Ising model on the tetragonal lattice of chains, with J₁, J₂, J₃, J₃′ and J₅

The infinite tetragonal lattice of chains consists of the integer points (x, y, z), with metric R² = 3x² + 3y² + z². Each site has a spin σ = ±1, and H = Σ J σᵢσⱼ, counting each pair once, with couplings labelled by symmetry class.

class | R² | example | pairs per site
1 | 1 | (0,0,0) to (0,0,1) | 1
2 | 3 | (0,0,0) to (1,0,0) | 2
3 | 4 | (0,0,0) to (1,0,1), Δz = ±1 | 4
3′ | 4 | (0,0,0) to (0,0,2), Δz = ±2 | 1
5 | 7 | (0,0,0) to (1,0,2), Δz = ±2 | 4

Bound the ground-state energy per site, E₀, for (J₁, J₂, J₃, J₃′, J₅) = (−3, −2, 1, 1, 1), (−1, −1, 1, 1, −1) and (−3, 1, −1, 1, 1).

With spatial averages C = ⟨σᵢσⱼ⟩, the energy per site is E = J₁C₁ + 2J₂C₂ + 4J₃C₃ + J₃′C₃′ + 4J₅C₅. An inequality that holds in every state of a small cluster can be averaged over all the cluster's symmetry images. That makes it a linear constraint on these moments in any configuration, periodic or not. Below, a, b, c, … are the values on a cluster's sites, in order, and brackets give the classes of their pairs. Each step adds a constraint that the last optimum violates, and minimizes E again. The steps were picked from a wider search, with the final certificate known.

For (−3, −2, 1, 1, 1), E = −3C₁ − 4C₂ + 4C₃ + C₃′ + 4C₅. Term by term, E ≥ −16 at the moments (C₁, C₂, C₃, C₃′, C₅) = (1, 1, −1, −1, −1).
On the right triangle a (0,0,0), b (1,0,0), c (0,0,1) [ac in class 1; ab in 2; bc in 3], ⟨(b+c−a)²⟩ = 3 − 2C₁ − 2C₂ + 2C₃ ≥ 1, as the sum is odd, so L₁ = 1 − C₁ − C₂ + C₃ ≥ 0. It was −2 at the last optimum; now linear programming gives E ≥ −10 at (−1, 1, −1, −1, −1).
On the triangle a (0,0,0), b (0,0,1), c (1,0,2) [ab in 1; bc in 3; ac in 5], (a+b+c)² ≥ 1 gives L₂ = 1 + C₁ + C₃ + C₅ ≥ 0. It was −2; now E ≥ −9 at (0, 1, 0, −1, −1).
The certificate is E + 9 = (7/2)L₁ + (1/2)L₂ + (1/2)(1 − C₂) + (1 + C₃′) + (7/2)(1 + C₅), in which no term is negative. From above, a search of periodic cells suggests σ = −1 only where z ≡ 0, 1 mod 4 (4-site cell). Per cell 2 of 4, 0 of 8, 8 of 16, 4 of 4 and 16 of 16 pairs are antiparallel, which matches the optimum, so E₀ = −9.
Relative to the ordering energy (a uniformly random configuration’s energy minus this one’s), 9, the gap went 78%, 11%, 0, and dropping one constraint reopens it to 78% (L₁) or 11% (L₂). For general couplings the multipliers are (4J₃ − J₁)/2 on L₁, (J₁ + 4J₃)/2 on L₂, (J₁ − 4J₂ − 4J₃)/2 on (1 − C₂), J₃′ on (1 + C₃′) and (8J₅ − J₁ − 4J₃)/2 on (1 + C₅). Varying J₂ alone, the proof holds for J₂ ≤ −7/4.

For (−1, −1, 1, 1, −1), E = −C₁ − 2C₂ + 4C₃ + C₃′ − 4C₅. With L₁ and L₂, E ≥ −10 at (−1, 1, −1, −1, 1).
On (0,0,0), (1,0,1), (0,0,2) [ab, bc in 3; ac in 3′], (a+b+c)² ≥ 1 gives L₃ = 1 + 2C₃ + C₃′ ≥ 0. It was −2; now E ≥ −8 at (−1, 1, −1, 1, 1).
The certificate is E + 8 = L₁ + L₃ + (1 − C₂) + (1 + C₃) + 4(1 − C₅). Take σ = −1 only where z ≡ 0 mod 2 (2-site cell). Per cell 2 of 2, 0 of 4, 8 of 8, 0 of 2 and 0 of 8 pairs are antiparallel, which matches the optimum, so E₀ = −8.
Relative to the ordering energy, 8, the gap went 25%, 0, and dropping one constraint reopens it to 25% (L₁) or 25% (L₃). As C₃′ = 1 + L₃ − 2(1 + C₃), and C₃′ ≤ 1 always, any configuration within ε of E₀ has 1 − 2ε ≤ C₃′ ≤ 1.

For (−3, 1, −1, 1, 1), E = −3C₁ + 2C₂ − 4C₃ + C₃′ + 4C₅. With L₁ to L₃, E ≥ −14 at (1, −1, 1, −1, −1).
On the sites of L₂, (a−b+c)² ≥ 1 gives L₄ = 1 − C₁ − C₃ + C₅ ≥ 0. It was −2; now E ≥ −8 at (−1, −1, 1, −1, −1).
On (0,0,0), (1,0,0), (0,0,2) [ab in 2; ac in 3′; bc in 5], (a+b+c)² ≥ 1 gives L₅ = 1 + C₂ + C₃′ + C₅ ≥ 0. It was −2; now E ≥ −6 at (1, −1, 1, −1, 1).
The certificate is E + 6 = 3L₄ + L₅ + (1 + C₂) + (1 − C₃). Take σ = −1 only where x + y + z ≡ 0 mod 2 (2-site cell). Per cell 2 of 2, 4 of 4, 0 of 8, 0 of 2 and 8 of 8 pairs are antiparallel, and the moments are (−1, −1, 1, 1, −1), so E₀ = −6.
Relative to the ordering energy, 6, the gap went 133%, 33%, 0, and dropping one constraint reopens it to 100% (L₄) or 33% (L₅). The simpler choice of σ = +1 everywhere has moments (1, 1, 1, 1, 1), so the certificate's nonzero terms are L₅ = 4 and 1 + C₂ = 2, and it lies 4 + 2 = 6 above the lower bound.

The searches whose results were kept took under 0.01 s, with candidate clusters and inequalities already listed.